Contact forces on a line: energy bounds for AAABBB with masses 1 : 6

Particles on a continuous line, at zero total momentum, have H = Σpᵢ²/2mᵢ − Σgᵢⱼ δ(xᵢ − xⱼ), with ħ = 1, masses m_A = 1 and m_B = 6, and couplings g_AA = 1, g_AB = 2 and g_BB = 1. Like particles are bosons. Bound the bottom E of the spectrum of AAABBB, and test its stability.

Bounds given as decimals are rounded outwards (lower ones down, upper ones up), and decimal values of ε down. Percentages come from the printed numbers.

Pairs. If the kinetic energy is shared out as Σaᵢⱼpᵢⱼ², with pᵢⱼ conjugate to xᵢ − xⱼ, each attractive pair contributes at least −g²/4a. With μ the reduced mass, the naive a = 1/(10μ) drops the pairs' overall motion, and Hall and Post's a = (mᵢ + mⱼ)/(2μΣm) does not. Their optimized version also mixes spectators' momenta into each pᵢⱼ (particles are numbered alphabetically). Percentages are gaps to the best upper bound, relative to its size.
The attractive pairs AA, AB and BB get a = (1/5, 7/60, 1/30) and E ≥ 3 × (−5/4) + 9 × (−60/7) + 3 × (−15/2) = −2895/28 (119%), or a = (2/21, 7/36, 2/21) and E ≥ 3 × (−21/8) + 9 × (−36/7) + 3 × (−21/8) = −1737/28 (31%). With p₁₂ = (p₁ − p₂)/2, p₁₄ = (p₁ − p₄)/2 − (8/27)(p₂ + p₃) − (5/18)(p₅ + p₆) and p₄₅ = (p₄ − p₅)/2, the shares can be a = (0.13482, 0.20968, 0.069690), rounded down, and E ≥ −59.25 (25%).

Orderings. Cut space into the orderings of the particles, and split each contact's g into shares y and y′ for the two orderings that meet there. In one ordering, give the particles numbers u that step up by y from left to right. Completing the squares |∂ᵢΨ + 2mᵢuᵢΨ|², with Σmu shifted to 0, absorbs those shares and leaves the energy ε = −2[Σmu² − (Σmu)²/Σm], so E ≥ min ε. One choice is y = g/2. Another is Barta's, 2mᵢuᵢ = −∂ᵢ ln ψ for ψ = exp(−Σκᵢⱼ|xᵢ − xⱼ|) with κ = μg, and then ε is ψ's local energy. Mirror images are counted together.
Here κ = 1/2 (AA), 12/7 (AB) and 3 (BB).
ordering | ε for y = g/2 | 2mu from ψ | its ε
AAABBB | −193/7 | −43/7, −36/7, −29/7, −6/7, 36/7, 78/7 | −373/7
AABABB | −487/7 | −43/7, −36/7, −30/7, −5/7, 36/7, 78/7 | −325/7
AABBAB | −1291/21 | −43/7, −36/7, −30/7, 12/7, 19/7, 78/7 | −2347/49
AABBBA | −475/21 | −43/7, −36/7, −30/7, 12/7, 54/7, 43/7 | −2827/49
ABAABB | −547/7 | −43/7, −54/7, −12/7, −5/7, 36/7, 78/7 | −1867/49
ABABAB | −820/7 | −43/7, −54/7, −12/7, 12/7, 19/7, 78/7 | −277/7
ABABBA | −1321/21 | −43/7, −54/7, −12/7, 12/7, 54/7, 43/7 | −2419/49
ABBAAB | −1531/21 | −43/7, −54/7, −12/7, 12/7, 19/7, 78/7 | −277/7
BAAABB | −625/7 | −78/7, −19/7, −12/7, −5/7, 36/7, 78/7 | −1387/49
BAABAB | −907/7 | −78/7, −19/7, −12/7, 12/7, 19/7, 78/7 | −1459/49
Halving is limited by BAABAB, where u = (0, 1, 3/2, 5/2, 7/2, 9/2) and E ≥ −2[349/2 − 48²/21] = −907/7 (174%). Barta's choice is limited by AABBBA, and gives E ≥ −2827/49 (22%).

Best shares. Maximizing min ε, with y + y′ ≥ g at each contact, is a convex problem, whose solution is rounded here. The last column compares its multipliers with the orderings' probabilities in the best one-term trial state, each rounded so that they add up to 1.
ordering | y | ε | probability
AAABBB | 0.5, 0.5, 1.81, 0.5, 0.5 | −47.61 | 0.113 / 0.105
AABABB | 0.5, 1.87, 0.19, 0.86, 0.5 | −47.66 | 0.095 / 0.092
AABBAB | 0.5, 1.91, 0.5, 1.14, −0.07 | −47.84 | 0.109 / 0.104
AABBBA | 0.5, 1.94, 0.5, 0.5, 2.07 | −47.66 | 0.268 / 0.239
ABAABB | 1.95, 0.13, 0.5, 0.91, 0.5 | −47.63 | 0.058 / 0.068
ABABAB | 1.97, 0.09, 0.95, 1.09, −0.04 | −47.76 | 0.069 / 0.077
ABABBA | 2, 0.06, 1, 0.5, 2.04 | −47.85 | 0.176 / 0.175
ABBAAB | 2.02, 0.5, 1.05, 0.5, 0 | −47.67 | 0.066 / 0.077
BAAABB | 0.05, 0.5, 0.5, 0.95, 0.5 | −47.65 | 0.021 / 0.030
BAABAB | 0.03, 0.5, 1, 1.05, −0.02 | −47.65 | 0.025 / 0.033
So E ≥ −47.85, and with six decimals in y, E ≥ −47.71 (0.87%, 0.1 s).

Upper bounds. The state exp(−Σ c × gap between neighbours) is continuous if each rate c depends only on the two groups that the gap separates, and an ordering then has weight Π1/c, as does its mirror image.
Barta's ψ has c = 43/7 (A|AABBB), 78/7 (B|AAABB), 79/7 (AA|ABBB), 97/7 (AB|AABB), 114/7 (BB|AAAB), 108/7 (AAA|BBB) and 109/7 (AAB|ABB), and the weighted mean of its ε gives E ≤ −46.51. Rates (5.7, 13, 11, 15, 17, 15, 17) give −46.97, and a sum of six such terms gives −47.30 (3.3 s).

Result. The same method bounds the fragments, whose energies are the break-up thresholds. For the whole cluster, −47.71 ≤ E ≤ −47.30. The thresholds obey E(AABBB) ≥ −30.87, E(AAABB) ≥ −23.74, E(ABBB) + E(AA) ≥ −17.29 and E(AABB) + E(AB) ≥ −15.97, and the rest are no lower than the last, so AAABBB is stable by at least 16.